Bounds on the charge gap of a C₁₂H₁₂ non-Kekulé diradical with one square in the extended Hubbard model

The molecule is C₁₂H₁₂, with the SMILES [CH2]C=C(C=C)C=CC1=CC([CH2])=C1. Its 12 carbons, numbered in that order, have one π orbital each, and the 12 bonds are 1–2–3–4–5, 6–7–8–9–10–11, 3–6, 8–12 and 10–12. The Hamiltonian is H = −t Σ hᵢⱼ + U Σ nᵢ↑nᵢ↓ + V Σ (nᵢ − 1)(nⱼ − 1), where hᵢⱼ = Σσ (c†ᵢσ cⱼσ + h.c.) hops along a bond. Here t = 1, U = 4 and V = 1 on the bonds, so energies are in units of t.

E(N) is the lowest energy of this finite lattice model with N π electrons and any spin. We bound Δ = E(13) + E(11) − 2E(12), the model's ionization energy less its electron affinity.

Bounds are rounded outwards (lower ones down, upper ones up). Differences and percentages come from the printed numbers.

The Hückel levels are ±2.2861, ±1.9774, ±1.2272, ±1, ±0.5978 and 0 (twice), so 12 free electrons leave an open shell, with two in the two orbitals at 0. The interaction alone is least for occupations such as 111111111110, 111111111111 and 211111111111, with 11, 12 and 13 electrons. The graph is bipartite, so particle–hole symmetry gives E(13) = E(11) + 4.

energy | N = 11 | N = 12 | N = 13 | second difference
free electrons | −14.1770 | −14.1770 | −14.1770 | 0.0000
least interaction energy | 0 | 0 | 4 | 4
best determinant found (upper bounds) | −7.651 | −6.652 | −3.651 | 2.002
Lanczos vector (upper bounds) | −8.901 | −7.663 | −4.901 | 1.524

The Lanczos vectors have spins 1/2, 1 and 1/2. To prove Δ > 0, lower bounds on E(11) and E(13) must add up to more than 2×(−7.663) = −15.326. For each N we minimize ⟨H⟩ over moments for which ⟨A†B⟩ is a positive semidefinite matrix and ⟨A†(Σnᵢ − N)⟩ = 0, averaging over the four permutations of the atoms that preserve H, and verify the dual solution in interval arithmetic. For N = 11 and 13 every multiplet has a member with total Sᶻ = ½, so that is fixed too. Rung 0 draws A and B from 1, cᵢσ, nᵢ, nᵢ↑nᵢ↓, cᵢ↑cᵢ↓ and the spins Sᵢ, and each later rung adds a family, all together with adjoints, spin-rotated images and i ↔ j.

rung | added | most moments | seconds | E(11) ≥ | E(12) ≥ | E(13) ≥ | Δ ≥ | Δ ≤
0 | – | 538 | 1.4 | −14.973 | −14.178 | −10.973 | −10.620 | 14.554
1 | nᵢ↓cᵢ↑ on the 12 atoms | 772 | 1.8 | −11.755 | −10.220 | −7.755 | −4.184 | 6.638
2 | c†ᵢσ cⱼσ′ and cᵢσ cⱼσ′ on the 12 bonds | 1884 | 15 | −10.200 | −8.808 | −6.200 | −1.074 | 3.814
3 | Sᶻᵢcⱼ↑ + S⁻ᵢcⱼ↓ on the 12 bonds | 2576 | 34 | −9.775 | −8.299 | −5.775 | −0.224 | 2.796
4 | nᵢcⱼ↑ on the 12 bonds | 3674 | 68 | −9.577 | −8.151 | −5.577 | 0.172 | 2.500

Rung 4 is the first to prove Δ > 0. By the last, 12 electrons are favoured over both 11 and 13 for every chemical potential between −7.663 + 9.577 = 1.914 and −5.577 + 7.663 = 2.086. The last brackets on the three energies are 0.676, 0.488 and 0.676 wide, which makes that on Δ 2.328 wide, or 153% of the trial states' |Δ|.

Rung 3 gives these bounds when it is told less about the sector.

rung 3 with | E(11) ≥ | E(12) ≥ | E(13) ≥ | Δ ≥ | Δ ≤
no condition on Sᶻ | −9.843 | −8.299 | −5.843 | −0.360 | 2.796
only ⟨Σnᵢ⟩ = N | −9.847 | −8.299 | −5.847 | −0.368 | 2.796

These are some of the last rung's uncertified moments, with the symmetry-averaged trial states' in brackets.

moment | N = 11 | N = 12 | N = 13
⟨n₁⟩ | 0.923 (0.896) | 1.000 (1.000) | 1.077 (1.104)
⟨n₂⟩ | 0.949 (0.962) | 1.000 (1.000) | 1.051 (1.038)
⟨n₃⟩ | 0.876 (0.808) | 1.000 (1.000) | 1.124 (1.192)
⟨n₆⟩ | 0.916 (0.930) | 1.000 (1.000) | 1.084 (1.070)
⟨n₇⟩ | 0.897 (0.826) | 1.000 (1.000) | 1.103 (1.174)
⟨n₈⟩ | 0.905 (0.940) | 1.000 (1.000) | 1.095 (1.060)
⟨n₉⟩ | 0.909 (0.947) | 1.000 (1.000) | 1.091 (1.054)
Σ⟨nᵢ↑nᵢ↓⟩ | 1.069 (1.210) | 1.345 (1.384) | 2.069 (2.210)

For other values of V rung 3 gives:

V | E(11) | E(12) | E(13) | Δ ≥ | trial Δ | Δ ≤
0 | [−8.391, −7.804] | [−7.000, −6.561] | [−4.391, −3.804] | 0.340 | 1.514 | 2.392
0.5 | [−9.022, −8.298] | [−7.587, −7.072] | [−5.022, −4.298] | 0.100 | 1.548 | 2.578
2 | [−12.232, −10.835] | [−10.668, −9.238] | [−8.232, −6.835] | −1.988 | 0.806 | 3.666
4 | [−27.683, −26.801] | [−24.753, −22.678] | [−23.683, −22.801] | −6.010 | −4.246 | −0.096